Lehmann's bounds on four ¹Σ⁺ levels of two electrons on charges 3/2, 1, 1 and 1 (line, R = 2 bohr)

Two electrons move in the continuum around fixed point charges: X(1), X(2), X(3) and X(4) lie on a line in that order, with spacing R, where R = 2. In atomic units Ĥ = h₁ + h₂ + 1/r₁₂, with h = −∇²/2 − (3/2)/r_X(1) − 1/r_X(2) − 1/r_X(3) − 1/r_X(4). Energies omit the Coulomb energy among the centres, 2·1/2 + (3/2)/2 + 1/4 + (3/2)/4 + (3/2)/6 = 2.625. The point group is C∞v, of whose rotations about the z axis only multiples of 45° are used to sort the states. In the sector ¹Σ⁺ (totally symmetric), the levels are E₀ ≤ E₁ ≤ …, with each multiplet counted once. Enclose the lowest few together.

Energy bounds are rounded outwards (lower ones and ρ down, upper ones up), and certified gaps are rounded up. Heights above E₀ and their percentages come from the printed bounds.

The states of h below −0.496 are counted by the eigenvalues above 1 of its Birman–Schwinger kernel. Expanding that in 1540 Sturmians, with a bound on the rest, shows that eigenvalue number 27 is at most 0.978, so there are only 26: 10×σ + 5×π + 2×δ + φ. Gaussian orbitals |i⟩ approximate those, and δ + 5×σ + 3×π more allow for correlation. Bounds on their residuals prove h ≥ Σ eᵢ|i⟩⟨i| − 0.496(1 − P), where P projects on all 39. These are the main ones used below, with their radius about the centre of charge, their mean inverse distance from each kind of centre (which shows where they sit) and their e:

orbital | √⟨r²⟩ | ⟨1/r_X(1)⟩ | ⟨1/r_X(2)⟩ | ⟨1/r_X(3)⟩ | ⟨1/r_X(4)⟩ | e
1σ | 2.29 | 1.11 | 0.79 | 0.38 | 0.21 | −2.1556
2σ | 2.17 | 0.60 | 0.58 | 0.87 | 0.43 | −1.8870
3σ | 2.62 | 0.51 | 0.70 | 0.56 | 0.62 | −1.5617
4σ | 3.17 | 0.33 | 0.48 | 0.67 | 0.79 | −1.1861

Without repulsion a configuration has its bare energy, the sum of its e. A state with an electron outside P is only known to lie above −2.1556 − 0.496 = −2.6516, a ceiling on every bound from these orbitals. Bazley's projection restores part of the repulsion: by Cauchy–Schwarz, 1/r₁₂ is at least the operator that is (Q r₁₂ Q)⁻¹ on a set Q of configurations and 0 elsewhere, so that replacement lowers every level.

Alone in Q, a configuration is lifted by 1/⟨r₁₂⟩, which is less than its true ⟨1/r₁₂⟩, while the others stay at their bare energies. The lowest few are:

sector | configuration | bare | ⟨r₁₂⟩ | bare + 1/⟨r₁₂⟩ | ⟨1/r₁₂⟩
¹Σ⁺ | (1σ)² | −2.1556 − 2.1556 = −4.3112 | 1.910 | −3.79 | 0.728
¹Σ⁺ | 1σ 2σ | −2.1556 − 1.8870 = −4.0426 | 2.469 | −3.64 | 0.627
¹Σ⁺ | (2σ)² | −1.8870 − 1.8870 = −3.7740 | 2.665 | −3.40 | 0.565
¹Σ⁺ | 1σ 3σ | −2.1556 − 1.5617 = −3.7173 | 3.213 | −3.41 | 0.553
¹Σ⁺ | 2σ 3σ | −1.8870 − 1.5617 = −3.4487 | 2.284 | −3.01 | 0.614
¹Σ⁺ | 1σ 4σ | −2.1556 − 1.1861 = −3.3417 | 4.147 | −3.10 | 0.386
¹Σ⁺ | (3σ)² | −1.5617 − 1.5617 = −3.1234 | 3.130 | −2.80 | 0.493

That projection supplies a ρ ≤ Eₙ. Take the lowest n Ritz functions ψ of K correlated Gaussians, with upper bounds λ and residuals r = (Ĥ − λ)ψ. If their matrix of (Ĥ − x)(Ĥ − ρ) has k negative eigenvalues, then at least k levels lie between x and ρ, so Eₙ₋ₖ > x. That is Lehmann's bound. Even with half its kinetic energy, h is certified to stay above −3.9. So with T the electrons' kinetic energy and any s > 0, Ĥ + c ≥ (T + s)/2 for c = 7.8 + s/2. Dividing the product by Ĥ + c gives a weighted bound, in which (ρ + c)μ takes the place of ‖r‖² when x is near λ, for a certified μ ≥ 2⟨r|(T + s)⁻¹|r⟩. For comparison, "one by one" estimates the gap from applying that to single functions from the top down, each taking as its ρ the better of the result for the level above and Bazley's bound on it.

¹Σ⁺ has 15·16/2 (σ⊗σ) + 8·9/2 (π⊗π) + 3·4/2 (δ⊗δ) + 1·2/2 (φ⊗φ) = 163 configurations. With Q made from the lowest orbitals:

orbitals | size of Q | E₀ ≥ | E₁ ≥ | E₂ ≥ | E₃ ≥ | E₄ ≥
1 | 1 | −4.0426 | −3.7877 | −3.7740 | −3.7173 | −3.4487
2 | 3 | −3.8176 | −3.7173 | −3.5522 | −3.4487 | −3.3417
3 | 6 | −3.8122 | −3.5764 | −3.3417 | −3.3392 | −3.2368
4 | 10 | −3.8112 | −3.5712 | −3.3278 | −3.2587 | −3.1014
8 | 13 | −3.8087 | −3.5688 | −3.3242 | −3.2582 | −3.1014
12 | 25 | −3.8045 | −3.5622 | −3.3194 | −3.2529 | −2.9953
18 | 47 | −3.8036 | −3.5609 | −3.3154 | −3.2494 | −2.9845
26 | 74 | −3.8024 | −3.5591 | −3.3140 | −3.2482 | −2.9795
33 | 101 | −3.7992 | −3.5512 | −3.3085 | −3.2400 | −2.9749
39 | 163 | −3.7954 | −3.5428 | −3.3003 | −3.2329 | −2.9600

Take n = 4, ρ = −2.96, s = 2 and c = 8.8. In brackets is each Ritz value's gap to its weighted lower bound, with both rounded outwards:

K | λ₀ | λ₁ | λ₂ | λ₃ | seconds
8 | −3.677 (3.592) | −3.386 (2.602) | −3.143 (1.924) | −3.030 (1.681) | 0.3
16 | −3.752 (1.474) | −3.465 (1.110) | −3.230 (1.067) | −3.138 (0.987) | 0.6
32 | −3.773 (0.205) | −3.507 (0.428) | −3.261 (0.638) | −3.188 (0.582) | 1.3
64 | −3.782 (0.033) | −3.518 (0.067) | −3.278 (0.145) | −3.203 (0.193) | 4.5
128 | −3.7838 (0.0055) | −3.521 (0.011) | −3.281 (0.028) | −3.206 (0.035) | 15
256 | −3.78409 (0.00058) | −3.5217 (0.0013) | −3.2824 (0.0033) | −3.2075 (0.0045) | 57

At K = 256, the certified gaps compare with the estimates from the matrix's diagonal alone:

level | ‖r‖²/(ρ − λ) | unweighted gap | μ(ρ + c)/(ρ − λ) | weighted gap | one by one
E₀ | 0.0997/0.82409 ≈ 0.12 | 0.13 | 8.08×10⁻⁵·5.84/0.82409 ≈ 0.00057 | 0.00058 | 0.0016
E₁ | 0.117/0.5617 ≈ 0.21 | 0.29 | 0.000116·5.84/0.5617 ≈ 0.0012 | 0.0013 | 0.0028
E₂ | 0.0834/0.3224 ≈ 0.26 | 0.46 | 0.000177·5.84/0.3224 ≈ 0.0032 | 0.0033 | 0.014
E₃ | 0.148/0.2475 ≈ 0.60 | 0.33 | 0.000189·5.84/0.2475 ≈ 0.0045 | 0.0045 | 0.0045

level | leading configurations (uncertified) | best enclosure | height above E₀
E₀ | (1σ)² 59%, 1σ 2σ 27% | [−3.78467, −3.78409] | —
E₁ | 1σ 2σ 35%, (1σ)² 29% | [−3.5230, −3.5217] | [0.26109, 0.26297] (±0.36%)
E₂ | (2σ)² 73%, 1σ 2σ 10% | [−3.2857, −3.2824] | [0.49839, 0.50227] (±0.39%)
E₃ | 1σ 4σ 37%, 1σ 3σ 31% | [−3.2120, −3.2075] | [0.57209, 0.57717] (±0.44%)